Free energy of a mixed-spin Heisenberg cluster of seven sites

Quantum spins a, b, c, d, f, g of size 1/2 and e of size 1 have H = ΣJ S·S′ = a·e + a·f + b·d + b·e + c·d + c·e + c·g + d·e + e·f. With ħ and Boltzmann's constant 1, bound F = −T ln Z at T = 1.

Bounds are rounded outwards (lower ones down, upper ones up), and the gaps between them come from the printed numbers.

There are 2⁶ × 3 = 192 states. With X = S(S + 1) = 3/4 and 2, the means mₙ of Hⁿ over them are m₁ = 0, m₂ = ΣJ²XX′/3 = (5×(3/4)×2 + 4×(3/4)²)/3 = 13/4 and, with three triangles, aef, bde and cde, m₃ = (2/3)ΣΠ(JX) − ΣJ³XX′/6 = (2/3)(3×9/8) − (39/4)/6 = 5/8. Exact integer traces give the next ones as 761/32, 10, 28673/128, 17591/128.

Adding angular momenta, (a·e + a·f + e·f) ≥ −7/4, (b·d + b·e + d·e) ≥ −7/4 and c·(d + e + g) ≥ −3/2, so H ≥ −5. Parallel spins give the ceiling 7/2.

Z/192 is the mean over the spectrum of φ(x) = exp(−x), whose derivatives alternate in sign. A Gauss, Radau or Lobatto rule replaces the spectrum by a few weighted nodes with the same first K moments. It fixes none, one or both of those two ends as nodes, and the others are the roots of an orthogonal polynomial. By Hermite's remainder it overestimates Z if it has a node at −5, and otherwise underestimates it.
K = 2: Radau gives (13/113) φ(−5) + (100/113) φ(13/20) ≈ 17.07 + 0.46, so F ≥ −8.122.
   Radau gives (49/62) φ(−13/14) + (13/62) φ(7/2) ≈ 2.000 + 0.006, so F ≤ −5.953.
K = 3: Lobatto gives (433/8942) φ(−5) + 0.7948 φ(−22/57) + 0.1568 φ(7/2) ≈ 7.187 + 1.169 + 0.005, so F ≥ −7.382.
   Gauss, from the roots of 52x² − 10x − 169, gives 0.5266 φ((5 − √8813)/52) + 0.4734 φ((5 + √8813)/52) ≈ 2.909 + 0.071, so F ≤ −6.349.
K = 4: Radau, from the roots of 9448x² − 10200x − 25257, gives 0.02080 φ(−5) + 0.6129 φ(−1.182) + 0.3663 φ(2.262) ≈ 3.087 + 1.999 + 0.038, so F ≥ −6.892.
   Radau, from the roots of 3464x² + 5202x − 5809, gives 0.340610 φ(−2.24778) + 0.5600 φ(0.7461) + 0.09938 φ(7/2) ≈ 3.224 + 0.266 + 0.003, so F ≤ −6.508.
K = 5: Lobatto, from the roots of 438248x² + 325740x − 863217, gives 0.008774 φ(−5) + 0.42550 φ(−1.8235) + 0.4795 φ(1.080) + 0.08623 φ(7/2) ≈ 1.302 + 2.635 + 0.163 + 0.003, so F ≥ −6.670.
   Gauss, from the roots of 43592x³ − 11300x² − 316803x + 9480, gives 0.23617 φ(−2.5849) + 0.55277 φ(0.029896) + 0.2111 φ(2.814) ≈ 3.132 + 0.536 + 0.013, so F ≤ −6.560.
K = 6: Radau, from the roots of x³ − 1.1492x² − 6.3067x + 2.5965, gives 0.0042916 φ(−5) + 0.31205 φ(−2.2195) + 0.51124 φ(0.3932) + 0.17242 φ(2.975) ≈ 0.637 + 2.872 + 0.345 + 0.009, so F ≥ −6.609.
   Radau, from the roots of x³ + 1.8797x² − 4.0554x − 3.3694, gives 0.15505 φ(−2.8813) + 0.4654 φ(−0.6909) + 0.30998 φ(1.693) + 0.069606 φ(7/2) ≈ 2.766 + 0.929 + 0.057 + 0.002, so F ≤ −6.580.

Twenty traces took 0.01 s. Gaps are relative to −T ln 192 − F, which is 1.33 at the last row's midpoint, and K = 11 is skipped.
K | F ≥ | F ≤ | gap
6 | −6.609 | −6.580 | 2.2%
7 | −6.5895 | −6.5840 | 0.41%
8 | −6.5863 | −6.5851 | 0.090%
9 | −6.58551 | −6.58531 | 0.015%
10 | −6.585388 | −6.585356 | 0.0024%
12 | −6.58536344 | −6.58536281 | 4.7×10⁻⁵%
For the lower bound at K = 6, the bond-by-bond floor −8 gives −6.681, and the floor −3.68 from a certified diagonalization gives −6.594.

The susceptibility has χT = tr M²e^(−H/T)/Z, with M = ΣSᶻ. The same rules bound that trace, on the spectrum weighted by M², and it is divided by the opposite bound on Z. The mean of M² over all states is ΣX/3 = 13/6, that of M²H is (2/9)ΣJXX′ = 13/6, and higher powers of H give 107/12, 3677/192, 923/12, 78467/384. With K = 12:
T | F ≥ | F ≤ | χT ≥ | χT ≤
4 | −21.426 | −21.425 | 1.689 | 1.690
2 | −11.269 | −11.268 | 1.345 | 1.346
1 | −6.586 | −6.585 | 0.951 | 0.952
1/2 | −4.659 | −4.658 | 0.643 | 0.646
1/4 | −4.03 | −3.95 | 0.31 | 0.66